Weighted clusters for the spin-1/2 Heisenberg model on the simplex-decorated kagome lattice, J = (1, 1, 1, 1)

Spins 1/2 sit on the infinite kagome lattice with every site replaced by a fully connected group of sites, one for each of its bonds. Its 2D cell has twelve sites (A1 to A12), and A6(−1,1) is A6 shifted by (−1,1) cells. Each cell's 24 bonds form four symmetry classes:
class 1, J₁ = 1: A1–A3, A2–A5, A4–A8, A6–A12, A7–A10, A9–A11 (making dimers)
class 2, J₂ = 1: A1–A5, A2–A3, A4–A6, A7–A9, A8–A12, A10–A11 (making dimers)
class 3, J₃ = 1: A1–A2, A3–A5, A4–A12, A6–A8, A7–A11, A9–A10 (making dimers)
class 4, J₄ = 1: A1–A7, A2–A6(−1,1), A3–A4, A5–A9(0,1), A8–A10, A11–A12(−1,0) (making dimers)
H = Σ J Sᵢ·Sⱼ counts each bond once, with ħ = 1. Bound the ground-state energy per site, e.

Bounds are rounded outwards (lower ones down, upper ones up). Gaps and percentages come from the printed numbers.

Let c₁, c₂, c₃, c₄ be the means of ⟨S·S⟩ over each class. Then e = 0.5 c₁ + 0.5 c₂ + 0.5 c₃ + 0.5 c₄. Adding angular momenta shows c₁ + c₂ + c₃ + c₄ ≥ −3/2 on a four-arm star (A1, A2, A3, A5, A7). Multiplying by 0.5 gives e ≥ −0.7500.

Any state bounds e from above. These repeat a unit along the given cell vectors, perhaps with commuting or disjoint gates on top, so that interval arithmetic can evaluate them on the infinite lattice.
optimized unit | repeated by | e ≤
twelve unentangled spins | (1,0) (0,1) | −0.25 + 10⁻⁶
twelve spins with 24 commuting gates exp(−iθSᶻSᶻ), one a bond, in local axes | (1,0) (0,1) | −0.4203
one 12-site cluster | (1,0) (0,1) | −0.4261
two 12-site clusters joined by six 4-site gates | (1,0) (1,−2) | −0.4625

For Anderson's cluster bound, spread one cell's total couplings, 6 for c₁, 6 for c₂, 6 for c₃ and 6 for c₄, over the matching terms in a cluster, to make an operator W. Averaged over its symmetry copies, ⟨W⟩ = 12e in the ground state, so e ≥ λ/12 for its lowest eigenvalue λ. The weights can be tuned, and other terms added with weights that cancel over equivalent places, since neither changes that average. These are six of 48 clusters tried with tuned weights, each the best trade-off of bound and simplicity in its size range, except IV, picked as a weaker contrast:
I, a class-1 bond with its four neighbours: A1, A3, A2, A5, A4, A7
II, a class-1 bond with its four neighbours and two further sites: A1, A3, A2, A5, A4, A7, A8, A10
III, A1 with its four neighbours and six further sites: A1, A3, A2, A5, A7, A10, A11, A9, A4, A6(−1,1), A8
IV, a class-3 bond with its four neighbours and six further sites: A1, A2, A3, A5, A7, A6(−1,1), A10, A12(−1,1), A11, A8(−1,1), A9, A4(−1,1)
V, A1 with its four neighbours and eight further sites: A1, A3, A2, A5, A7, A10, A11, A9, A4, A6(−1,1), A8, A12, A6
VI, a tetrahedron with its four neighbours and eight further sites: A1, A2, A3, A5, A4, A7, A9(0,1), A6(−1,1), A8, A10, A11(0,1), A12(−1,1), A6, A9, A7(0,1), A4(−1,1)

The table has certified lower bounds on e, with the number of free weights in brackets. The gap is from a row's best bound to the best trial state's energy, relative to that energy's magnitude, 0.4625.
cluster | sites | bonds by class | equal weights | tuned weights | added pair terms | added four-site terms | gap | seconds
I | 6 | 2+2+2+2 | −0.5916 | −0.5350 (1) | none free | none free | 16% | <0.1
II | 8 | 4+2+2+3 | −0.6740 | −0.5337 (3) | −0.5310 (6) | −0.5157 (21) | 12% | 0.3
III | 11 | 5+4+4+4 | −0.5684 | −0.5146 (13) | −0.5142 (36) | not run | 11% | 1
IV | 12 | 6+6+6+2 | −0.5810 | −0.5182 (7) | −0.5182 (13) | not run | 12% | 0.7
V | 13 | 6+6+6+4 | −0.5499 | −0.5047 (18) | −0.4997 (57) | not run | 8.0% | 11
VI | 16 | 6+6+6+6 | −0.5700 | −0.5234 (4) | −0.5214 (11) | not run | 13% | 24
On V, tuned weights close 52% of the gap from −0.5499 and added pair terms 5.7%. The 13 sites of V beat the 16 of VI by 0.0217.

Number the sites of III from 1 to 11. Each row's terms share its weight evenly.
for | terms | equal weight | mean in a ground state of that W | tuned weight
c₁ | 1–2 | 1.2 | 0.163 | 2.28
c₁ | 3–4 | 1.2 | 0.124 | 1.27
c₁ | 5–6 | 1.2 | 0.191 | 1.78
c₁ | 7–8 | 1.2 | 0.250 | 0.66
c₁ | 9–11 | 1.2 | −0.437 | 0.01
c₂ | 1–4 | 1.5 | −0.505 | 1.71
c₂ | 2–3 | 1.5 | −0.247 | 1.59
c₂ | 5–8 | 1.5 | −0.430 | 2.28
c₂ | 6–7 | 1.5 | −0.411 | 0.42
c₃ | 1–3 | 1.5 | −0.216 | 2.32
c₃ | 2–4 | 1.5 | −0.351 | 1.25
c₃ | 5–7 | 1.5 | −0.430 | 1.74
c₃ | 6–8 | 1.5 | −0.411 | 0.69
c₄ | 1–5 | 1.5 | −0.323 | 4.37
c₄ | 2–9 | 1.5 | −0.467 | 0.75
c₄ | 3–10 | 1.5 | −0.616 | 0.77
c₄ | 6–11 | 1.5 | −0.372 | 0.11
Equal weights let c₁ be −0.437 on 9–11 but 0.250 on the equivalent 7–8. Tuning gives these two terms the weights 0.010 and 0.66, and both means become −0.080 in a mixture of the tuned W's lowest states. For total Sᶻ = 1/2, 3/2, 5/2, 7/2, 9/2, W's lowest levels are −6.1756, −6.1203, −5.9602, −4.6704, −1.8777, and no other sector goes below the least of them. With these rounded weights, interval Cholesky factorization proves W ≥ −6.1756, so e ≥ −0.5147. The table's −0.5146 comes from a separate certificate, with the weights tuned to seven decimals.

The best lower bound is the table's entry for V with added pair terms, whose certificate isn't printed. So −0.4997 ≤ e ≤ −0.4625, which is 0.2125 to 0.2497 below the unentangled state's −0.25. Diagonalizing 12 sites with periods (1,0) (0,1) gives an uncertified −0.5135, which the lower bound rules out for the infinite lattice.
uncertified mean | optimum of cluster V | best trial state | difference × coefficient in e
c₁ | −0.1442 | −0.2613 | −0.0586
c₂ | −0.1519 | −0.0600 | 0.0460
c₃ | −0.1522 | −0.0600 | 0.0461
c₄ | −0.5511 | −0.5436 | 0.0038
The last column adds up to 0.0373, which differs from cluster V's gap of 0.0372 owing to rounding.

Retuning cluster V, without added terms, at other values of J₃ gives these bounds, beside its uncertified means:
J₃ | e ≥ | c₁ | c₂ | c₃ | c₄
0.25 | −0.5517 | −0.37 | −0.40 | 0.21 | −0.38
0.5 | −0.5262 | −0.35 | −0.39 | 0.19 | −0.41
0.75 | −0.5049 | −0.30 | −0.34 | 0.13 | −0.47
1.25 | −0.5451 | −0.02 | −0.08 | −0.45 | −0.43
1.5 | −0.6138 | −0.005 | −0.01 | −0.62 | −0.27
2 | −0.7825 | 0.00 | −0.001 | −0.70 | −0.16
Used as a trial state at another J₃, the original ground state has energy e + (0.5 c₃)(J₃ − 1), which can't be below that row's bound. Since e ≤ −0.4625, J₃ = 1.5 gives c₃ ≥ (−0.6138 + 0.4625)/0.25 ≥ −0.606 and J₃ = 0.25 gives c₃ ≤ (−0.5517 + 0.4625)/(−0.375) ≤ 0.238.